Replacing the long-range repulsion in a 12-dot piece of the triangular lattice by a short-range lower bound

The dots, with one orbital each, lie on a triangular grid:

       1   2
     3       4   5   6
       7   8       9
10  11  12

The 15 nearest-neighbour bonds are 1–2, 4–5–6, 7–8, 10–11–12, 1–3, 2–4, 3–7, 4–8, 5–9, 6–9, 7–11, 7–12 and 8–12. The Hamiltonian is H = −t Σ hᵢⱼ + U Σ nᵢ↑nᵢ↓ + Σ Vᵢⱼnᵢnⱼ, where hᵢⱼ = Σσ (c†ᵢσ cⱼσ + h.c.) hops along a bond. Here t = 1 and U = 4, so energies are in units of t. The last sum has each pair of dots once. At r spacings apart, Vᵢⱼ is 1/r rounded to 0.01.

E₀ is the lowest energy of this finite extended Hubbard model with four electrons. How much of the repulsion can a short-range model keep, while staying below it as an operator?

Bounds are rounded outwards (lower ones down, upper ones up), and the uniform repulsion W is rounded down. Errors come from the printed numbers.

Up to one-body terms the repulsion is ½Σᵢⱼ Vᵢⱼnᵢnⱼ, with Vᵢᵢ = U. Some of its rows are:
dot 1: 4.00, 1.00, 1.00, 0.58, 0.38, 0.28, 0.58, 0.50, 0.29, 0.33, 0.38, 0.38
dot 2: 1.00, 4.00, 0.58, 1.00, 0.58, 0.38, 0.50, 0.58, 0.38, 0.28, 0.33, 0.38
dot 3: 1.00, 0.58, 4.00, 0.50, 0.33, 0.25, 1.00, 0.58, 0.28, 0.50, 0.58, 0.50
dot 4: 0.58, 1.00, 0.50, 4.00, 1.00, 0.50, 0.58, 1.00, 0.58, 0.29, 0.38, 0.50
dot 5: 0.38, 0.58, 0.33, 1.00, 4.00, 1.00, 0.38, 0.58, 1.00, 0.23, 0.29, 0.38
dot 6: 0.28, 0.38, 0.25, 0.50, 1.00, 4.00, 0.28, 0.38, 1.00, 0.19, 0.23, 0.29

Put xᵢ = nᵢ − ρᵢ, with ρ = (0.19, 0.29, 0.17, 0.3, 0.44, 0.4, 0.5, 0.29, 0.37, 0.16, 0.46, 0.43) rounded from the density of H's numerical ground state and adjusted so that Σxᵢ = 0; all eigenvalues below are on such neutral vectors. If V − W is positive semidefinite on them, dropping ½x·(V − W)x can only lower the energy. This is Onsager's argument, and it leaves the repulsion W and a one-body potential. The simpler model's ground state, tried in the full H, also gives an upper bound. A uniform on-site W can be as large as V's least eigenvalue, 2.593, whose charge pattern is (0.23, −0.29, −0.25, 0.48, −0.26, 0.08, 0.37, −0.46, 0.07, 0.13, −0.30, 0.20). With W = 2.59, the dropped term's mean in H's numerical ground state is spread over V's eigenvectors as follows.

eigenvalue v | ⟨x²⟩ along it | ½(v − 2.59)⟨x²⟩
2.593 | 0.3208 | 0.0005
2.731 | 0.3455 | 0.024
2.761 | 0.2976 | 0.025
2.912 | 0.3374 | 0.054
2.983 | 0.3446 | 0.068
3.037 | 0.3075 | 0.069
3.237 | 0.2747 | 0.089
3.645 | 0.1986 | 0.105
4.041 | 0.1967 | 0.143
4.585 | 0.1346 | 0.134
5.472 | 0.0635 | 0.092

A small semidefinite program then chooses, for each of three ranges, a W that is positive semidefinite on neutral vectors and makes that mean nearly least, and V − W ⪰ 0 is checked exactly after rounding. The longest-ranged W is not shown. The table has each entry where some W isn't 0.

dot or pair | V | W on-site | W up to one bond
1 | 4.00 | 2.81 | 3.45
2 | 4.00 | 2.72 | 3.24
3 | 4.00 | 2.30 | 3.21
4 | 4.00 | 2.30 | 3.08
5 | 4.00 | 2.80 | 3.36
6 | 4.00 | 2.96 | 3.69
7 | 4.00 | 2.78 | 3.15
8 | 4.00 | 2.44 | 3.14
9 | 4.00 | 2.99 | 3.54
10 | 4.00 | 3.24 | 3.37
11 | 4.00 | 2.37 | 3.29
12 | 4.00 | 2.97 | 3.44
1–2 | 1.00 | 0 | 0.46
1–3 | 1.00 | 0 | 0.43
2–4 | 1.00 | 0 | 0.28
3–7 | 1.00 | 0 | 0.29
4–5 | 1.00 | 0 | 0.29
4–8 | 1.00 | 0 | 0.24
5–6 | 1.00 | 0 | 0.59
5–9 | 1.00 | 0 | 0.54
6–9 | 1.00 | 0 | 0.67
7–8 | 1.00 | 0 | 0.30
7–11 | 1.00 | 0 | 0.31
7–12 | 1.00 | 0 | 0.40
8–12 | 1.00 | 0 | 0.41
10–11 | 1.00 | 0 | 0.41
11–12 | 1.00 | 0 | 0.43

Each interacting model's energy is certified by Cholesky factorization in every spin sector, in about 1.9 s. The best determinant found, which breaks spin symmetry with |n↑ − n↓| up to 0.34, gives −5.787, which is 0.309 above the last row's upper bound. Errors are measured from that bound, as shares of this correlation energy.

W | largest eigenvalue of V − W | dropped term's mean in H's state | Σ⟨nᵢ↑nᵢ↓⟩ in the simpler model | E₀ ≥ | E₀ ≤ | lower bound's error
none (Hartree) | 5.47 | 4.457 | 0.35 | −10.948 | −5.406 | 1570%
uniform on-site | 2.88 | 0.804 | 0.18 | −6.945 | −6.043 | 275%
on-site | 2.71 | 0.614 | 0.17 | −6.755 | −6.044 | 213%
up to one bond | 1.18 | 0.173 | 0.15 | −6.274 | −6.092 | 58%
up to two bonds | 0.77 | 0.106 | 0.15 | −6.205 | −6.094 | 35%
all of V | 0.00 | 0.000 | 0.15 | −6.097 | −6.096 | –

Cutting V off in the fluctuations x, while keeping the one-body potential, isn't safe. Taking U alone or U and the bonds' Vᵢⱼ as W leaves least eigenvalues of −1.41 and −1.39 in V − W, and gives energies of about −4.944 and −5.902, both above E₀.